SU(4) electrons at fillings 1/3, 9/10 and 7/3 of the n = 1 Landau level, with Rytova–Keldysh screening

Electrons with four degenerate flavours on the infinite plane are confined to the n = 1 Landau level, with ν particles per flux quantum. Lengths are in magnetic lengths ℓ, and energies in e²/ℓ. The sheet is polarizable, with screening length 1.5. The pair potential is v(r) = ∫₀^∞ exp(−z) dz/√(r² + 2.25z²), with transform v̂(k) = 2π/(k(1 + 1.5k)). The level's form factor is F = 1 − (1/2)x, with x = k². We bound ε, the least interaction energy per particle less the uniform mean field, over all flavour states, in this projected model.

Bounds are rounded outwards: lower ones and their terms down, and upper ones (the trial states' energies) up. Gaps and percentages come from the printed numbers.

The guiding centres Rⱼ have a structure factor s = ⟨|Σⱼ exp(ik·Rⱼ)|²⟩/N ≥ 0, averaged over angles and without the mean density's peak. Write x = k² and [f] = ∫s f exp(−x/2) dx. A particle has on average aₘ = 2ν − 2(−1)ᵐ + [Lₘ] ≥ 0 partners of relative angular momentum m, with Laguerre's Lₘ(x). Swapping a pair's flavours gives −(−1)ᵐ, so the SU(4) generators' structure factor, also nonnegative, has moments [Lₘ]′ = 15/2 − (5/4)aₘ for even m and −15/2 + (3/4)aₘ for odd m. Pairs of holes can't be negative in number either, so aₘ ≥ 20 − 40/ν for odd m and 12 − 24/ν for even m. With U = (1 − (1/2)x)² v̂/(4π), ε = ε₀ + [U]/2, where ε₀ = −½∫U exp(−x/2) dx = −0.24976, rounded down. Since s ≥ 0, any W ≤ U has [W] ≤ [U], and any Y ≥ 0 has [Y] ≥ 0. A certificate is a W whose moment the constraints bound from below. Interval arithmetic proves each inequality for all x > 0.

ν = 1/3.
W = 0.020775L₀ + 0.0197L₂ + 0.0044L₃ = 0.044875 − 0.0526x + 0.0329x²/2 − 0.0044x³/6 ≤ U
Y = 0.0001L₀ ≥ 0

x | 0.5 | 1 | 2.2 | 4 | 8.7 | 15
U | 0.1930 | 0.0500 | 0.0010 | 0.0625 | 0.3507 | 0.8010
W | 0.0226 | 0.0080 | 0.0010 | 0.0507 | 0.3495 | 0.4821
Y | 0.0001 | 0.0001 | 0.0001 | 0.0001 | 0.0001 | 0.0001

So [W] − [Y]′ = 0.0714 − 0.08975ν + 0.0209a₀ + 0.0197a₂ + 0.0044a₃, and ε ≥ −0.24976 + 0.02074 = −0.22902.

ν = 9/10.
W = 0.00966L₀ + 0.00975L₂ + 0.00012L₅ = 0.01953 − 0.0201x + 0.01095x²/2 − 0.0012x³/6 + 0.0006x⁴/24 − 0.00012x⁵/120 ≤ U

x | 0.5 | 1 | 2 | 4 | 7 | 10 | 16.7
U | 0.1930 | 0.0500 | 0 | 0.0625 | 0.2377 | 0.4405 | 0.9271
W | 0.0108 | 0.0047 | −2×10⁻⁶ | 0.0193 | 0.1217 | 0.3160 | 0.9249

So [W] = 0.03858 − 0.03906ν + 0.00966a₀ + 0.00975a₂ + 0.00012a₅, and ε ≥ −0.24976 + 0.00171 = −0.24805.

ν = 7/3. No short certificate was found that gains much.

Upper bounds come from Hartree–Fock states with full flavours and one partly filled. Uniform occupation f of a flavour gives its particles fε₀.

State | ν = 1/3 | ν = 9/10 | ν = 7/3
uniform occupation | −0.0832 | −0.2247 | −0.2259
stripes | −0.1976 (period 5.2) | −0.2381 (period 7.2) | −0.2423 (period 5.2)
triangular Wigner crystal | −0.2073 | −0.2412 (of holes) | −0.2437
triangular crystal of 2-particle bubbles | −0.2049 | −0.2338 (of holes) | −0.2433
triangular crystal of 3-particle bubbles | −0.1875 | – | −0.2408

Optimized lower bounds follow, first from the pair constraints up to a given m, and last with one group of them left out.

Constraints | ν = 1/3 | ν = 9/10 | ν = 7/3 | Time
s ≥ 0 alone | −0.2498 | −0.2498 | −0.2498 | –
m ≤ 1 | −0.2498 | −0.2498 | −0.2498 | 0.05 s
m ≤ 3 | −0.2286 | −0.2489 | −0.2498 | 0.1 s
m ≤ 5 | −0.2282 | −0.2481 | −0.2498 | 0.2 s
m ≤ 7 | −0.2281 | −0.2481 | −0.2498 | 0.1 s
m ≤ 11 | −0.2279 | −0.2481 | −0.2498 | 0.2 s
m ≤ 15 | −0.2279 | −0.2481 | −0.2498 | 0.2 s
m ≤ 19 | −0.2279 | −0.2481 | −0.2498 | 0.2 s
m ≤ 19 without aₘ ≥ 0 | −0.2498 | −0.2498 | −0.2498 | –
m ≤ 19 without the flavour channel | −0.2279 | −0.2481 | −0.2498 | –
m ≤ 19 without hole pairs | – | – | −0.2498 | –

With gaps relative to the best trial energy:
At ν = 1/3, −0.2279 ≤ ε ≤ −0.2073 (9.9%); at maximal polarization, the pair constraints of the one partly filled flavour give ε ≥ −0.2277.
At ν = 9/10, −0.24805 ≤ ε ≤ −0.2412 (2.8%); at maximal polarization, the pair constraints of the one partly filled flavour give ε ≥ −0.2418.
At ν = 7/3, −0.2498 ≤ ε ≤ −0.2437 (2.5%); at maximal polarization, the pair constraints of the one partly filled flavour give ε ≥ −0.2467.

The first amplitudes at the relaxations' optima are uncertified, and 0 means under 0.0005. They're left out for ν = 7/3.

m | 0 | 1 | 2 | 3 | 4 | 5 | 6 | 7
pseudopotential Vₘ | 0.411 | 0.333 | 0.312 | 0.263 | 0.232 | 0.210 | 0.193 | 0.180
ν = 1/3: aₘ with pair constraints | 0 | 0.21 | 0 | 0 | 0 | 3.09 | 3.27 | 0
in the best trial state | 0 | 0.28 | 0 | 1.40 | 0 | 2.08 | 0 | 1.52
ν = 9/10: aₘ with pair constraints | 0 | 3.54 | 0 | 2.24 | 3.18 | 0 | 1.21 | 5.82
in the best trial state | 0 | 3.56 | 0 | 3.56 | 0 | 3.56 | 0 | 3.56